Ground-state bootstrap of a Kerr oscillator and one linear mode

Bosonic modes a and b have, with no cut-off on the number of quanta,
  H = a†²a² − 2a†a + 2b†b + 2(a†b + b†a).
Bound its lowest eigenvalue E₀ on both sides.

Bounds, including derived ones, are rounded outwards (lower ones down, upper ones up). Widths, growth factors and percentages come from the printed numbers, and keep two significant digits.

H conserves a†a + b†b. Means are taken in a ground state, averaged over all phase rotations that fix H and complex conjugation, so they are real. The equations of motion are
  [a, H] = 2a†a² − 2a + 2b
  [b, H] = 2a + 2b
Stationarity, ⟨[O, H]⟩ = 0, gives
  O = a†b: −2⟨a†b†a²⟩ + 2⟨a†a⟩ + 4⟨b†a⟩ − 2⟨b†b⟩ = 0
No operator lowers the ground energy, so ⟨O†[H, O]⟩ ≥ 0:
  O = a: −2⟨a†²a²⟩ + 2⟨a†a⟩ − 2⟨b†a⟩ ≥ 0
  O = a†: 2⟨a†²a²⟩ + 2⟨a†a⟩ + 2⟨b†a⟩ − 2 ≥ 0
  O = b: −2⟨b†a⟩ − 2⟨b†b⟩ ≥ 0
  O = b†: 2⟨b†a⟩ + 2⟨b†b⟩ + 2 ≥ 0
  O = a†a: −2⟨b†a⟩ ≥ 0
  O = a†b: 2⟨a†²b†a²b⟩ − 2⟨a†b†a²⟩ + 2⟨b†²ab⟩ − 2⟨b†a⟩ − 4⟨b†b⟩ ≥ 0

A product of two consecutive integers is nonnegative, so it may be subtracted:
  H − 0.008(a†a − 1)(a†a − 2) − 0.98(a†a − 2)(a†a − 3) − 0.012(a†a − 3)(a†a − 4) = 2.008a†a + 2(a†b + b†a) + 2b†b − 6.04
This equals −6.04 + v†Gv, where the positive pivots of G's Gaussian elimination show that it is a sum of squares:
  v = (b, a), G = [2, 2; 2, 2.008], pivots ≈ 2.0, 0.0080
So E₀ ≥ −6.04. With squares only, the optimum has ⟨(a†a − 2)(a†a − 3)⟩ = −0.25, which no whole number of quanta allows. Imposing (a†a − 1)(a†a − 2) ≥ 0, (a†a − 2)(a†a − 3) ≥ 0 and (a†a − 3)(a†a − 4) ≥ 0, chosen near the mean number of quanta that diagonalization gives, closes 26% of its distance from the best upper bound found below.

By themselves, squares O†O with O above weight 2 add nothing, since their leading terms can't cancel. They count in the rows that impose both ⟨O†O⟩ ≥ 0 and ⟨O†[H, O]⟩ ≥ 0, which do not use the products. The weights are 1 for a and 2 for b. The table has the least and greatest ⟨H⟩ that the constraints allow, for all O up to a weight, from exactly checked semidefinite duals. The width between them is relative to 1.29, the best upper bound's gain over the best coherent state, whose energy is about −4.

constraints | free moments | lower | upper | width | seconds
squares only | 4 | −6.251 | none | — | 0.03
squares and such products | 4 | −6.001 | none | — | 0.04
both, weight 2 | 5 | −6.251 | −1.99 | 3.3 | 0.08
both, weight 3 | 9 | −5.49 | −3.43 | 1.6 | 0.1
both, weight 4 | 14 | −5.2938 | −5.04 | 0.20 | 0.3
both, weight 5 | 19 | −5.2932 | −5.231 | 0.048 | 0.4
both, weight 6 | 26 | −5.28509525 | −5.28509524 | 7.8×10⁻⁹ | 0.9

A trial state with 30 oscillator states a mode gives E₀ ≤ −5.28509524. With constraints left out at weight 5, each bound's distance from the opposite end of the best interval, [−5.28509525, −5.28509524], grows by the factor in brackets:

restriction | lower | upper
O above weight 2 only annihilates | −6.25 (×120) | −1.99 (×61)
O above weight 2 has at most one creation operator | −5.2935 (×1.0) | −2.48 (×52)
no O above weight 2 mixes modes | −5.40 (×14) | −3.86 (×26)
⟨O†[H, O]⟩ ≥ 0 only to weight 4, stationarity kept | −5.2932 (×1.0) | −5.08 (×3.8)
⟨O†O⟩ only to weight 4 | −5.2932 (×1.0) | −5.211 (×1.4)

With ⟨H⟩ at most the trial state's energy, the constraints bound other means, beside uncertified values.

mean of | certified at weight 5 | an optimum with squares only
a†a | [2.27, 2.40] | 2.50
b†b | [1.72, 2.11] | 2.50
a†²a² | [3.61, 4.13] | 3.75
a†b + b†a | [−4.43, −3.90] | −5.00
a†b†ab | [3.2, 4.3] | not fixed

The best coherent state, rounded to a = −1.4 and b = 1.4, gives E₀ ≤ −3.998. On the Fock states |0, 4⟩, |1, 3⟩, |2, 2⟩, |3, 1⟩, |4, 0⟩,
  H = [8, 4, 0, 0, 0; 4, 4, 2√6, 0, 0; 0, 2√6, 2, 2√6, 0; 0, 0, 2√6, 2, 4; 0, 0, 0, 4, 4],
and the vector (0.18, −0.61, 1, −0.88, 0.38) gives E₀ ≤ −5.28496. The ratio ⟨a†²a²⟩/⟨a†a⟩² is in [0.62, 0.81], so the number distribution is narrower than Poisson's.